Ground-state conditions on ⟨XX + YY⟩ for the spin-1/2 XXZ model in a field on the anisotropic kagome lattice, J = (1, 0.5), Δ = 2, h = 6

Spins 1/2 with Pauli matrices X, Y, Z sit on the infinite anisotropic kagome lattice. Its 2D cell has three sites (A, B1, B2), and B1(0,1) is B1 shifted by (0,1) cells. Each cell's six bonds form two symmetry classes:
class 1, J₁ = 1: A–B1, A–B1(0,1), A–B2, A–B2(−1,1) (making a connected net)
class 2, J₂ = 0.5: B1–B2, B1–B2(−1,0) (making chains)
H = Σ J (XᵢXⱼ + YᵢYⱼ + Δ ZᵢZⱼ) − h Σ Zᵢ counts each bond once, with Δ = 2 and h = 6. Bound t₁, the mean of ⟨XX + YY⟩ over the class-1 bonds, from both sides, for every periodic state that has the least energy per site, e.

Bounds and ranges are rounded outwards (lower ends down, upper ends up). Widths and percentages come from the printed numbers.

Let t₁, t₂ be the means of ⟨XX + YY⟩ over each class, z₁, z₂ those of ⟨ZZ⟩ over each class and m(A), m(B) those of ⟨Z⟩ over each letter's sites. Then e = (4/3)t₁ + (1/3)t₂ + (8/3)z₁ + (2/3)z₂ − 2m(A) − 4m(B). Averaged over spin rotations about z, a bond has ⟨XX⟩ = ⟨YY⟩ = t/2. A ground state is stationary, ⟨[H, O]⟩ = 0 for any local O. It is also stable, ⟨P†[H, P]⟩ ≥ 0, as no local operator P can lower its energy (Bratteli–Kishimoto–Robinson). Both conditions are linear in the state, so they survive averaging over symmetries.

Call A site 0 and its neighbours B1, B2, B1(0,1), B2(−1,1) sites 1 to 4. Then
  [H, X₀]/2i = −6Y₀ + 2Y₀Z₁ + 2Y₀Z₂ + 2Y₀Z₃ + 2Y₀Z₄ − Z₀Y₁ − Z₀Y₂ − Z₀Y₃ − Z₀Y₄
  [H, Y₀]/2i = 6X₀ − 2X₀Z₁ − 2X₀Z₂ − 2X₀Z₃ − 2X₀Z₄ + Z₀X₁ + Z₀X₂ + Z₀X₃ + Z₀X₄
For P = aX₀ + ibY₀, stability reads a²(6m(A) − 8z₁ − 2t₁) + 2ab(−6 + 8m(B)) + b²(6m(A) − 8z₁ − 2t₁) ≥ 0 for all real a and b. In particular a = ±b gives 12m(A) − 16z₁ − 4t₁ − 12 + 16m(B) ≥ 0 and 12m(A) − 16z₁ − 4t₁ + 12 − 16m(B) ≥ 0.
Stationarity of Y₀X₁, with equivalent strings merged and A(0,−1) as site 5 and B2(−1,0) as site 6, is
  m(A) − m(B) − 1.5 ⟨X₀X₁Z₂⟩ − 2⟨X₀X₁Z₃⟩ − 2⟨X₀X₁Z₄⟩ + 2⟨Y₀Y₁Z₅⟩ + ⟨Y₀Y₁Z₆⟩ − ⟨Y₀Z₁Y₅⟩ − 0.5 ⟨Y₀Z₁Y₆⟩ + ⟨Z₀X₁X₂⟩ + ⟨Z₀X₁X₃⟩ + ⟨Z₀X₁X₄⟩ = 0.

Any state bounds e from above. These repeat a unit along the given cell vectors, perhaps with commuting or disjoint gates on top, so that interval arithmetic can evaluate them on the infinite lattice.
optimized unit | repeated by | e ≤
three unentangled spins | (1,0) (0,1) | −4 + 10⁻⁶
three spins with 6 commuting gates exp(−iθSᶻSᶻ), one a bond, in local axes | (1,0) (0,1) | −4.3558
one 15-site cluster | (2,−3) (1,1) | −4.2954
one 15-site cluster joined by two 4-site and one 3-site gate | (2,−3) (1,1) | −4.3820

The matrix ⟨P†Q⟩ over any list of operators is positive semidefinite in every state. A ground state averaged over symmetries keeps its energy, so entries can be equated under translations and 4 point operations, and many vanish or coincide by spin symmetries and time reversal. Optimizing over the remaining entries, or moments, is a semidefinite program, whose dual certificate is verified in interval arithmetic. Lists are centred on A and B1, with 1 included, and reach is the sum of an operator's sites' distances from the centre, in bonds. This positivity uses X, Y, Z to reach 3 (81+81); H's own bond strings to reach 3 (42+42); other Pauli strings on bonds to reach 3 (84+84); products of spins two steps apart to reach 2 (108+108). Stability uses X, Y, Z to reach 2 (39+39); bond strings to reach 1 (36+36). The equations come from those short products O of two listed operators whose commutator needs no new moment. Each row minimizes and maximizes t₁, and also e where no trial energy is assumed.
row | constraints | moments | equations | t₁ | width, of the possible 4 | e | seconds for t₁
1 | positivity, and e at most the unentangled state's | 1467 | 0 | −0.984 to 0.001 | 25% | ≥ −4.3939 | 5
2 | positivity, and e at most the best trial state's | 1467 | 0 | −0.661 to −0.472 | 4.7% | ≥ −4.3939 | 7
3 | positivity and stationarity, with no trial state | 1467 | 62 | −1.117 to 1.103 | 56% | −4.3931 to 9.3334 | 5
4 | row 3, and stability for P on one site | 1467 | 62 | −0.775 to 0.001 | 19% | −4.3931 to −2.6666 | 6
5 | row 3, and stability for sums of one-site operators | 1467 | 62 | −0.691 to 0.001 | 17% | −4.3931 to −2.6787 | 6
6 | row 5, with bond strings in those sums | 1467 | 62 | −0.668 to −0.064 | 15% | −4.3931 to −2.9785 | 7
7 | row 6 without stationarity | 1467 | 0 | −0.703 to −0.056 | 16% | −4.3939 to −2.9563 | 7
8 | row 6, and e at most the best trial state's | 1467 | 62 | −0.597 to −0.530 | 1.7% | ≥ −4.3931 | 8
9 | row 8 with longer lists | 3454 | 194 | −0.582 to −0.532 | 1.3% | ≥ −4.3903 | 73

Row 9 takes H's own bond strings to reach 4 (54+54); other Pauli strings on bonds to reach 4 (108+108); three-spin products to reach 2 (162+162) for positivity and X, Y, Z to reach 3 (81+81); bond strings to reach 2 (54+54) for stability. The trial energy alone (row 2) leaves a window of 0.189, stability and stationarity alone (row 6) leave 0.604, and together (row 8) they leave 0.067. With no wavefunction at all, the conditions prove e ≤ −2.9785, which is weaker than even the unentangled state.

The rows' certificates aren't printed. Row 9 gives the best lower bound on e, and a trial state the best upper one. So −4.3903 ≤ e ≤ −4.3820, which is 0.3820 to 0.3903 below the unentangled state's −4. Diagonalizing 12 sites with periods (2,−2) (1,1) gives an uncertified −4.3955, which the lower bound rules out for the infinite lattice.
The result is −0.582 ≤ t₁ ≤ −0.532, from row 9. The unentangled state has 0.000, which is ruled out, and the best trial state has −0.533. Row 8 also bounds other symmetry-averaged means:
mean | proved range
t₂ | 0.046 to 0.102
z₁ | −0.849 to −0.742
z₂ | 0.761 to 0.849
XX on A–B1(1,0) (2 steps apart) | −0.028 to 0.026
XX on A–A(0,1) (2 steps apart) | 0.021 to 0.110
XX on A–A(1,0) (3 steps apart) | −0.060 to 0.092

At other fields, row 6 needs no trial state to give:
h | t₁ | e | width of e's range, relative to its lower end
2 | −0.983 to −0.103 | −3.0587 to −1.2767 | 58%
4 | −0.766 to −0.061 | −3.7250 to −1.8209 | 51%
8 | −0.667 to −0.290 | −5.2186 to −4.8885 | 6.3%
10 | −0.001 to 0.001 | −6.6667 to −6.6666 | 0.0015%
14 | −0.001 to 0.001 | −10.6668 to −10.6666 | 0.0019%